Heat-bath dynamics of the 3-state Potts chain

Each site of an infinite chain has one of the colours a, b, c. A configuration's weight has a factor 6 for each pair of equal neighbours and 1/2 for each a. At rate 1 each site is redrawn given all the others. Bound the generator's gap Δ in equilibrium.

All bounds are rounded outwards (lower ones down, upper ones up). The percentage width comes from the printed bounds, as does the factor after “at least”, which is rounded down.

Minus the generator is H = Σhᵢ, with projectors hᵢ = 1 − (conditional average over site i). In each context, with a dot for that site, the odds of a:b:c are
18:1:1 in a·a
3:6:1 in a·b b·a
3:1:6 in a·c c·a
1:72:2 in b·b
1:12:12 in b·c c·b
1:2:72 in c·c

Path coupling gives Δ ≥ κ if a one-site difference between two copies always heals faster, by κ, than it spreads. The difference heals at rate 1, and spreads at the total variation by which it shifts a neighbour's law. When the site beyond is a, b, c, that is:
difference | either side | worst total
a/b | 3/5, 9/25, 19/50 | 6/5
a/c | 3/5, 19/50, 9/25 | 6/5
b/c | 1/2, 12/25, 12/25 | 1
So κ = 1 − 6/5 = −1/5, which fails.

On 2 free sites (in parentheses) between fixed ones, the slowest blocks of H are
a(aa,ab,ac,ba,bb,bc,ca,cb,cc)a: [[4,−1,−1,−1,0,0,−1,0,0], [−18,33,−1,0,−12,0,0,−2,0], [−18,−1,33,0,0,−2,0,0,−12], [−18,0,0,33,−12,−2,−1,0,0], [0,−6,0,−6,16,−2,0,−2,0], [0,0,−6,−6,−12,36,0,0,−12], [−18,0,0,−1,0,0,33,−2,−12], [0,−6,0,0,−12,0,−6,36,−12], [0,0,−6,0,0,−2,−6,−2,16]]/20, eigenvalues 0, 2/5, 1/2, 3/2, 8/5, …
a(aa,ab,ac,ba,bb,bc,ca,cb,cc)b (and 3 more with this spectrum): [[240,−180,−30,−15,0,0,−15,0,0], [−90,330,−30,0,−180,0,0,−30,0], [−90,−180,480,0,0,−30,0,0,−180], [−270,0,0,581,−288,−8,−15,0,0], [0,−90,0,−4,132,−8,0,−30,0], [0,0,−90,−4,−288,562,0,0,−180], [−270,0,0,−15,0,0,573,−144,−144], [0,−90,0,0,−180,0,−12,426,−144], [0,0,−90,0,0,−30,−12,−144,276]]/300, characteristic polynomial x(x − 2)⁴(1875x⁴ − 7500x³ + 10505x² − 6010x + 1202), eigenvalues 0, 0.519, 0.593, 1.41, 1.48, …

A short certificate, checked exactly, is M = {h₁,h₂} + ΣᵢΣ_P aᵢ(P) Pᵢ ≥ 0, where h = ΣP, with one projector P for each context:
context | a₁, a₂ | 1 − Σa
a·a, b·b, c·c | 0.49, 0.481 | 0.029
a·b, a·c | 0.777, 0.194 | 0.029
b·a, c·a | 0.194, 0.777 | 0.029
b·c | 0.48, 0.491 | 0.029
c·b | 0.485, 0.486 | 0.029
The anticommutators have total weight 1 at distance 1, as in H², and farther terms commute and have products ≥ 0. So the translates of M add up to at most H² − 0.029H, and Δ ≥ 0.029.

The transfer matrix on a, b, c is [[6,2,2], [1,12,2], [1,2,12]]/2. From (x − 5)(x² − 10x + 20) = 0 its top eigenvalue is 5 + √5, with left vector (1, 4.236, 4.236) and right (1, 2.118, 2.118). Unrounded, these give P(aa) = 0.02188, P(ab) = 0.01545, P(ac) = 0.01545, P(ba) = 0.01545, P(bb) = 0.39271, P(bc) = 0.06545, P(ca) = 0.01545, P(cb) = 0.06545, P(cc) = 0.39271.

Upper bounds. A test function Σₓe^(ikx)uₓ gives Δ ≤ f/S, its Dirichlet form over its variance, per site. Below, [w] is 1 where the string w occurs and 0 elsewhere. For u = [b] − [c] at k = 0, f sums probability × rate × |change|² over one direction of each move that contributes: a(b→a)a 0.000504 × 9/10 × 1; a(b→a)b 0.0128 × 3/10 × 1; a(b→a)c 0.00214 × 3/10 × 1; a(c→a)a 0.000504 × 9/10 × 1; a(c→a)b 0.00214 × 3/10 × 1; a(c→a)c 0.0128 × 3/10 × 1; a(c→b)a 0.000504 × 1/20 × 4; a(c→b)b 0.00214 × 3/5 × 4; a(c→b)c 0.0128 × 1/10 × 4; b(b→a)a 0.0128 × 3/10 × 1; b(b→a)b 0.326 × 1/75 × 1; b(b→a)c 0.0543 × 1/25 × 1; b(c→a)a 0.00214 × 3/10 × 1; b(c→a)b 0.00905 × 1/75 × 1; b(c→a)c 0.0543 × 1/25 × 1; b(c→b)a 0.00214 × 3/5 × 4; b(c→b)b 0.00905 × 24/25 × 4; b(c→b)c 0.0543 × 12/25 × 4; c(b→a)a 0.00214 × 3/10 × 1; c(b→a)b 0.0543 × 1/25 × 1; c(b→a)c 0.00905 × 1/75 × 1; c(c→a)a 0.0128 × 3/10 × 1; c(c→a)b 0.0543 × 1/25 × 1; c(c→a)c 0.326 × 1/75 × 1; c(c→b)a 0.0128 × 1/10 × 4; c(c→b)b 0.0543 × 12/25 × 4; c(c→b)c 0.326 × 2/75 × 4. S is the Fourier sum of the covariances at all distances, and both come from unrounded values. The best few distinct bounds from each length of string, with k the best multiple of π/2 or π/3 for each u:
u | mean | covariance at distance 0, 1, … | k | S | f | Δ ≤
[a] | 0.0528 | 0.0500, 0.0191, 0.00729 | 0 | 0.1118 | 0.03645 | 0.327
[b] | 0.474 | 0.249, 0.168, 0.115 | 0 | 1.324 | 0.09284 | 0.0702
[a] − [b] | −0.421 | 0.349, 0.207, 0.129 | 0 | 1.55 | 0.166 | 0.108
[b] − [c] | 0 | 0.947, 0.655, 0.452 | 0 | 5.18 | 0.335 | 0.0647
[aa] | 0.0219 | 0.0214, 0.00859, 0.00328 | 0 | 0.04922 | 0.02157 | 0.439
[bb] | 0.393 | 0.238, 0.171, 0.116 | 0 | 1.320 | 0.1188 | 0.0900
[aaa] | 0.00907 | 0.00899, 0.00368, 0.00148 | 0 | 0.0211 | 0.0109 | 0.517
[bbb] | 0.326 | 0.220, 0.164, 0.118 | 0 | 1.291 | 0.1510 | 0.117
Optimizing u on 2, 3, 4, 5 sites (6, 18, 54, 162 parameters, 0.1 s) gives Δ ≤ 0.06461, 0.06459, 0.06458, 0.06458 at k = 0.

Lower bounds. Let εₘ be the least nonzero level of m consecutive terms with the worst fixed boundary. Terms more than 1 apart commute, so their products are ≥ 0, and ‖h‖ ≤ 1. Squaring the block and adding its translates, as Knabe did, then gives Δ ≥ (mεₘ − 1)/(m − 1), which no length below makes positive. Gosset and Mozgunov's weights j(m + 1 − j) on the terms give (35/32)(ε₅ − 1/7) at m = 5. More flexibly, a semidefinite program makes Σᵢⱼhᵢhⱼ/(m − |i − j|) − γΣhᵢ/m + Y⊗1 − 1⊗Y ≥ 0 on the block, where Y acts on the excited states of m − 1 terms, within each class of strings that they connect. Over all translates Y cancels and only distant products are missing, so H² ≥ γH and Δ ≥ γ.
m | largest matrix | εₘ ≥ | that boundary | Gosset–Mozgunov | unknowns in Y | γ | seconds
2 | 9 | 2/5 | a…a | none | 27 | 0.0327 | 0.04
3 | 27 | 0.2501 | a…a | none | 324 | 0.0634 | 0.1
4 | 81 | 0.2067 | a…a | 0.00797 | 3159 | 0.06398 | 8
5 | 243 | 0.1728 | a…a | 0.0327 | – | not run | 0.2

What mattered at m = 3. Each version of that inequality is limited by a worst block state (uncertified), whose products at distance 0, 1, … add up to about the best γ, in units of its energy. With Y = 0 it has 24.6, 50.8, 24.6% of its energy on successive terms, whereas Y forces equal shares.
version | % of its energy in the leading contexts | products by distance | γ
Y = 0 | a·a: 42, a·b: 14, a·c: 14, b·a: 14, the rest: 16 | 1.000, −1.129, 0.016 | none
no products beyond distance 1 | a·a: 39, a·b: 14, a·c: 14, b·a: 14, the rest: 19 | 1.0000, −0.9608 | 0.0392
full | b·c: 40.5, c·b: 40.5, b·b: 4.9, c·c: 4.9, the rest: 9.2 | 1.0000, −0.9365, ≈0 | 0.0634

So 0.06398 ≤ Δ ≤ 0.06458, a width of 0.93% of the upper bound. The level ε₅ exceeds Δ by a factor of at least 2.6.